Heat-bath dynamics of the 5-state Potts chain

Each site of an infinite chain has one of the colours a, b, c, d, e. A configuration's weight has a factor 6 for each pair of equal neighbours. At rate 1 each site is redrawn given all the others. Bound the generator's gap Δ in equilibrium.

All bounds are rounded outwards (lower ones down, upper ones up). The percentage width comes from the printed bounds, as does the percentage after “at least”, which is rounded down.

Minus the generator is H = Σhᵢ, with projectors hᵢ = 1 − (conditional average over site i). In each context, with a dot for that site, the odds of a:b:c:d:e are
36:1:1:1:1 in a·a
6:6:1:1:1 in a·b b·a
6:1:6:1:1 in a·c c·a
6:1:1:6:1 in a·d d·a
6:1:1:1:6 in a·e e·a
1:36:1:1:1 in b·b
1:6:6:1:1 in b·c c·b
1:6:1:6:1 in b·d d·b
1:6:1:1:6 in b·e e·b
1:1:36:1:1 in c·c
1:1:6:6:1 in c·d d·c
1:1:6:1:6 in c·e e·c
1:1:1:36:1 in d·d
1:1:1:6:6 in d·e e·d
1:1:1:1:36 in e·e

Path coupling gives Δ ≥ κ if a one-site difference between two copies always heals faster, by κ, than it spreads. The difference heals at rate 1, and spreads at the total variation by which it shifts a neighbour's law. When the site beyond is a, b, c, d, e, that is:
difference | either side | worst total
a/b | 1/2, 1/2, 1/3, 1/3, 1/3 | 1
a/c | 1/2, 1/3, 1/2, 1/3, 1/3 | 1
a/d | 1/2, 1/3, 1/3, 1/2, 1/3 | 1
a/e | 1/2, 1/3, 1/3, 1/3, 1/2 | 1
b/c | 1/3, 1/2, 1/2, 1/3, 1/3 | 1
b/d | 1/3, 1/2, 1/3, 1/2, 1/3 | 1
b/e | 1/3, 1/2, 1/3, 1/3, 1/2 | 1
c/d | 1/3, 1/3, 1/2, 1/2, 1/3 | 1
c/e | 1/3, 1/3, 1/2, 1/3, 1/2 | 1
d/e | 1/3, 1/3, 1/3, 1/2, 1/2 | 1
So κ = 1 − 1 = 0, which fails.

On 2 free sites (in parentheses) between fixed ones, the nonzero blocks of H are
a(25 fillings, from aa)a (and 4 more with this spectrum): eigenvalues 0, 1/2, 2/3 (×3), 4/3 (×3), 3/2, …
a(25 fillings, from aa)b (and 19 more with this spectrum): eigenvalues 0, (47 − √385)/48, (49 − √385)/48, 2/3 (×2), 4/3 (×2), …

The transfer matrix on a, b, c, d, e is [[6,1,1,1,1], [1,6,1,1,1], [1,1,6,1,1], [1,1,1,6,1], [1,1,1,1,6]]. From (x − 5)⁴(x − 10) = 0 its top eigenvalue is 10, with eigenvector (1, 1, 1, 1, 1). So P(a) = 1/5, P(b) = 1/5, P(c) = 1/5, P(d) = 1/5, P(e) = 1/5.

Upper bounds. A test function Σₓe^(ikx)uₓ gives Δ ≤ f/S, its Dirichlet form over its variance, per site. Below, [w] is 1 where the string w occurs and 0 elsewhere. S is the Fourier sum of the covariances at all distances. The best few distinct bounds from each length of string, with k the best multiple of π/2 or π/3 for each u:
u | mean | covariance at distance 0, 1, … | k | S | f | Δ ≤
[a] | 1/5 | 4/25, 2/25, 1/25 | 0 | 12/25 | 19/200 | 19/96
[aa] | 3/25 | 66/625, 36/625, 18/625 | 0 | 42/125 | 54/625 | 9/35
[ab] | 1/50 | 49/2500, −1/2500, −1/5000 | 0 | 9/500 | 199/10000 | 199/180
Optimizing u on 2, 3, 4 sites (20, 100, 500 parameters, 2 s) gives Δ ≤ 0.197, 0.193, 0.192 at k = 0.

Lower bounds. Let εₘ be the least nonzero level of m consecutive terms with the worst fixed boundary. Terms more than 1 apart commute, so their products are ≥ 0, and ‖h‖ ≤ 1. Squaring the block and adding its translates, as Knabe did, then gives Δ ≥ (mεₘ − 1)/(m − 1), which no length below makes positive. Gosset and Mozgunov's weights j(m + 1 − j) on the terms give (25/18)(ε₃ − 3/10) at m = 3. More flexibly, a semidefinite program makes Σᵢⱼhᵢhⱼ/(m − |i − j|) − γΣhᵢ/m + Y⊗1 − 1⊗Y ≥ 0 on the block, where Y acts on the excited states of m − 1 terms, within each class of strings that they connect. Over all translates Y cancels and only distant products are missing, so H² ≥ γH and Δ ≥ γ.
m | largest matrix | εₘ ≥ | that boundary | Gosset–Mozgunov | unknowns in Y | γ | seconds
2 | 25 | 1/2 | a…a | none | 250 | 0.0957 | 0.3
3 | 125 | 0.3309 | a…a | 0.0429 | 7500 | 0.140 | 68

What mattered at m = 2. Each version of that inequality is limited by a worst block state (uncertified), whose products at distance 0, 1, … add up to about the best γ, in units of its energy.
version | % of its energy in the leading contexts | products by distance | γ
Y = 0 | a·a: 12, b·b: 12, c·c: 12, d·d: 12, the rest: 52 | 1.000, −1.000 | none
full | a·a: 8, b·b: 8, c·c: 8, d·d: 8, the rest: 70 (100% in all before rounding) | 1.0000, −0.9043 | 0.0957

So 0.140 ≤ Δ ≤ 0.192, a width of 27% of the upper bound. The level ε₃ exceeds Δ by at least 72%.